Four particles on a line with contact forces, of masses 9, 3, 1 and 1

In the 1D continuum (ħ = 1), four particles with masses 9, 3, 1 and 1 have
H = p₁²/18 + p₂²/6 + p₃²/2 + p₄²/2 − 2δ(x₁₂) − 2δ(x₁₄) + δ(x₂₃) − 2δ(x₃₄).
E is the bottom of the spectrum at zero total momentum, with no exchange symmetry imposed. Here xᵢⱼ = xᵢ − xⱼ.

Final and intermediate bounds are rounded outwards (lower ones down, upper ones up). Percentage gaps come from the printed bounds.

1. Pairs. If the momentum k is conjugate to a separation x, the lowest level of ak² − gδ(x) is −g²/(4a). A sum of such terms is at least the sum of their minima, and repulsions can be dropped. If each particle splits its kinetic energy equally among its attractive pairs, they get a = 7/36, 5/18, 3/4, and E ≥ −(4/(7/36) + 4/(5/18) + 4/(3/4))/4 = −1058/105 ≥ −10.077.

2. Local energy. The kinks of ψ = exp(−0.05(90|x₁₂| + 36|x₁₄| − 15|x₂₃| + 20|x₃₄|)) cancel every δ. With the particles in a given order, ψ decays along each gap at a rate that sums the coefficients across it. Let Q = Σ (change of rate at a particle)²/(its mass). With rates in units of 0.05, Hψ/ψ = −(1/800)Q. Up to symmetry the orders are
1234: rates 126, 21, 56; Q = 126²/9 + 105²/3 + 35² + 56² = 9800
1243: rates 126, 21, 5; Q = 126²/9 + 105²/3 + 16² + 5² = 5720
1324: rates 126, 131, 56; Q = 126²/9 + 5² + 75²/3 + 56² = 6800
1342: rates 126, 131, 75; Q = 126²/9 + 5² + 56² + 75²/3 = 6800
1423: rates 126, 110, 5; Q = 126²/9 + 16² + 105²/3 + 5² = 5720
1432: rates 126, 110, 75; Q = 126²/9 + 16² + 35² + 75²/3 = 5120
2134: rates 75, 21, 56; Q = 75²/3 + 54²/9 + 35² + 56² = 6560
2143: rates 75, 21, 5; Q = 75²/3 + 54²/9 + 16² + 5² = 2480
2314: rates 75, 110, 56; Q = 75²/3 + 35² + 54²/9 + 56² = 6560
2413: rates 75, 131, 5; Q = 75²/3 + 56² + 126²/9 + 5² = 6800
3124: rates 5, 131, 56; Q = 5² + 126²/9 + 75²/3 + 56² = 6800
3214: rates 5, 110, 56; Q = 5² + 105²/3 + 54²/9 + 56² = 7160
By Barta's inequality the worst order, 1234, gives E ≥ −(1/800)·9800 = −12.25.

3. The same ψ as a trial state. An order's weight is its relative multiplicity (1 unless marked) over the product of its rates:
Σ weights = 1/148176 + 1/13230 + 1/924336 + 1/1237950 + 1/69300 + 1/1039500 + 1/88200 + 1/7875 + 1/462000 + 1/49125 + 1/36680 + 1/30800 ≤ 0.00032019,
Σ weights·Q = 9800/148176 + 5720/13230 + 6800/924336 + 6800/1237950 + 5720/69300 + 5120/1039500 + 6560/88200 + 2480/7875 + 6560/462000 + 6800/49125 + 6800/36680 + 7160/30800 ≥ 1.5585,
so E ≤ −(1/800)·1.5585/0.00032019 ≤ −6.084.

Result: −10.077 ≤ E ≤ −6.084. Relative to the trial state's total binding, 6.084, the gaps are 65.6% (equal shares) and 101% (local energy). Orders equivalent to 1234 hold 2.1% of ψ², and those equivalent to 2143, with the largest weight, hold 39.7%.

The same argument bounds each pair of fragments. Their largest Q (0 for one without attraction) add up to one of these values, each shown for one split:
234 and 1: 15²/3 + 35² + 20² = 1700
134 and 2: 36²/9 + 20² + 56² = 3680
124 and 3: 126²/9 + 90²/3 + 36² = 5760
123 and 4: 90²/9 + 105²/3 + 15² = 4800
34 and 12: 20² + 20² + 90²/9 + 90²/3 = 4400
24 and 13: 0
23 and 14: 36²/9 + 36² = 1440
So the break-up threshold is at least −(1/800)·5760 = −7.2, which is too low for −6.084 to prove binding.

Second case. Four particles with masses 3, 9, 1 and 1 have
H = p₁²/6 + p₂²/18 + p₃²/2 + p₄²/2 − δ(x₁₂) − 6δ(x₁₃) − 2δ(x₁₄) − δ(x₂₄) − 6δ(x₃₄).

1. Pairs. If each particle splits its kinetic energy equally among its attractive pairs, they get a = 1/12, 11/36, 2/9, 7/36, 5/12, and E ≥ −(1/(1/12) + 36/(11/36) + 4/(2/9) + 1/(7/36) + 36/(5/12))/4 = −46077/770 ≥ −59.85.

2. Local energy. The kinks of ψ = exp(−0.15(15|x₁₂| + 30|x₁₃| + 10|x₁₄| + 6|x₂₄| + 20|x₃₄|)) cancel every δ. With rates in units of 0.15, Hψ/ψ = −(9/800)Q. Up to symmetry the orders are
1234: rates 55, 46, 36; Q = 55²/3 + 9²/9 + 10² + 36² = 7240/3
1243: rates 55, 46, 50; Q = 55²/3 + 9²/9 + 4² + 50² = 10600/3
1324: rates 55, 45, 36; Q = 55²/3 + 10² + 9²/9 + 36² = 7240/3
1342: rates 55, 45, 21; Q = 55²/3 + 10² + 24² + 21²/9 = 5200/3
1423: rates 55, 71, 50; Q = 55²/3 + 16² + 21²/9 + 50² = 11440/3
1432: rates 55, 71, 21; Q = 55²/3 + 16² + 50² + 21²/9 = 11440/3
2134: rates 21, 46, 36; Q = 21²/9 + 25²/3 + 10² + 36² = 4960/3
2143: rates 21, 46, 50; Q = 21²/9 + 25²/3 + 4² + 50² = 8320/3
2314: rates 21, 71, 36; Q = 21²/9 + 50² + 35²/3 + 36² = 12760/3
2413: rates 21, 45, 50; Q = 21²/9 + 24² + 5²/3 + 50² = 9400/3
3124: rates 50, 45, 36; Q = 50² + 5²/3 + 9²/9 + 36² = 11440/3
3214: rates 50, 71, 36; Q = 50² + 21²/9 + 35²/3 + 36² = 12760/3
By Barta's inequality a worst order, 2314, gives E ≥ −(9/800)·(12760/3) = −47.85.

3. The same ψ as a trial state.
Σ weights = 1/91080 + 1/126500 + 1/89100 + 1/51975 + 1/195250 + 1/82005 + 1/34776 + 1/48300 + 1/53676 + 1/47250 + 1/81000 + 1/127800 ≤ 0.00017609,
Σ weights·Q = (7240/3)/91080 + (10600/3)/126500 + (7240/3)/89100 + (5200/3)/51975 + (11440/3)/195250 + (11440/3)/82005 + (4960/3)/34776 + (8320/3)/48300 + (12760/3)/53676 + (9400/3)/47250 + (11440/3)/81000 + (12760/3)/127800 ≥ 0.51177,
so E ≤ −(9/800)·0.51177/0.00017609 ≤ −32.69.

Result: −47.85 ≤ E ≤ −32.69. Relative to the trial state's total binding, 32.69, the gaps are 83.1% (equal shares) and 46.4% (local energy). Orders equivalent to 2314 hold 10.6% of ψ², and those equivalent to 2134, with the largest weight, hold 16.3%.

The same argument bounds each pair of fragments. Their largest Q add up to one of these values, each shown for one split:
234 and 1: 6²/9 + 20² + 26² = 1080
134 and 2: 50² + 20²/3 + 30² = 10600/3
124 and 3: 25²/3 + 9²/9 + 16² = 1420/3
123 and 4: 45²/3 + 15²/9 + 30² = 1600
34 and 12: 20² + 20² + 15²/3 + 15²/9 = 900
24 and 13: 6²/9 + 6² + 30²/3 + 30² = 1240
23 and 14: 10²/3 + 10² = 400/3
So the break-up threshold is at least −(9/800)·(10600/3) = −39.75, which is too low for −32.69 to prove binding.

Third case. Four particles with masses 1, 3, 9 and 1 have
H = p₁²/2 + p₂²/6 + p₃²/18 + p₄²/2 − 2δ(x₁₂) + δ(x₁₃) − 2δ(x₁₄) − δ(x₂₃) − 3δ(x₂₄).

1. Pairs. If each particle splits its kinetic energy equally among its attractive pairs, they get a = 11/36, 1/2, 1/9, 11/36, and E ≥ −(4/(11/36) + 4/(1/2) + 1/(1/9) + 9/(11/36))/4 = −655/44 ≥ −14.887.

2. Local energy. The kinks of ψ = exp(−0.05(30|x₁₂| − 18|x₁₃| + 20|x₁₄| + 45|x₂₃| + 45|x₂₄|)) cancel every δ. With rates in units of 0.05, Hψ/ψ = −(1/800)Q. Up to symmetry the orders are
1234: rates 32, 92, 65; Q = 32² + 60²/3 + 27²/9 + 65² = 6530
1243: rates 32, 92, 27; Q = 32² + 60²/3 + 65² + 27²/9 = 6530
1324: rates 32, 95, 65; Q = 32² + 63²/9 + 30²/3 + 65² = 5990
1342: rates 32, 95, 120; Q = 32² + 63²/9 + 25² + 120²/3 = 6890
1423: rates 32, 57, 27; Q = 32² + 25² + 30²/3 + 27²/9 = 2030
1432: rates 32, 57, 120; Q = 32² + 25² + 63²/9 + 120²/3 = 6890
2134: rates 120, 92, 65; Q = 120²/3 + 28² + 27²/9 + 65² = 9890
2143: rates 120, 92, 27; Q = 120²/3 + 28² + 65² + 27²/9 = 9890
2314: rates 120, 57, 65; Q = 120²/3 + 63²/9 + 8² + 65² = 9530
2413: rates 120, 95, 27; Q = 120²/3 + 25² + 68² + 27²/9 = 10130
3124: rates 27, 95, 65; Q = 27²/9 + 68² + 30²/3 + 65² = 9230
3214: rates 27, 57, 65; Q = 27²/9 + 30²/3 + 8² + 65² = 4670
By Barta's inequality the worst order, 2413, gives E ≥ −(1/800)·10130 ≥ −12.663.

3. The same ψ as a trial state.
Σ weights = 1/191360 + 1/79488 + 1/197600 + 1/364800 + 1/49248 + 1/218880 + 1/717600 + 1/298080 + 1/444600 + 1/307800 + 1/166725 + 1/100035 ≤ 0.000076724,
Σ weights·Q = 6530/191360 + 6530/79488 + 5990/197600 + 6890/364800 + 2030/49248 + 6890/218880 + 9890/717600 + 9890/298080 + 9530/444600 + 10130/307800 + 9230/166725 + 4670/100035 ≥ 0.44152,
so E ≤ −(1/800)·0.44152/0.000076724 ≤ −7.193.

Result: −12.663 ≤ E ≤ −7.193. Relative to the trial state's total binding, 7.193, the gaps are 107% (equal shares) and 76.0% (local energy). Orders equivalent to 2413 hold 4.2% of ψ², and those equivalent to 1423, with the largest weight, hold 26.5%.

The same argument bounds each pair of fragments. Their largest Q (0 for one without attraction) add up to one of these values, each shown for one split:
234 and 1: 90²/3 + 45²/9 + 45² = 4950
134 and 2: 18²/9 + 38² + 20² = 1880
124 and 3: 50² + 15²/3 + 65² = 6800
123 and 4: 75²/3 + 48² + 27²/9 = 4260
34 and 12: 30² + 30²/3 = 1200
24 and 13: 45²/3 + 45² = 2700
23 and 14: 45²/3 + 45²/9 + 20² + 20² = 1700
So the break-up threshold is at least −(1/800)·6800 = −8.5, which is too low for −7.193 to prove binding.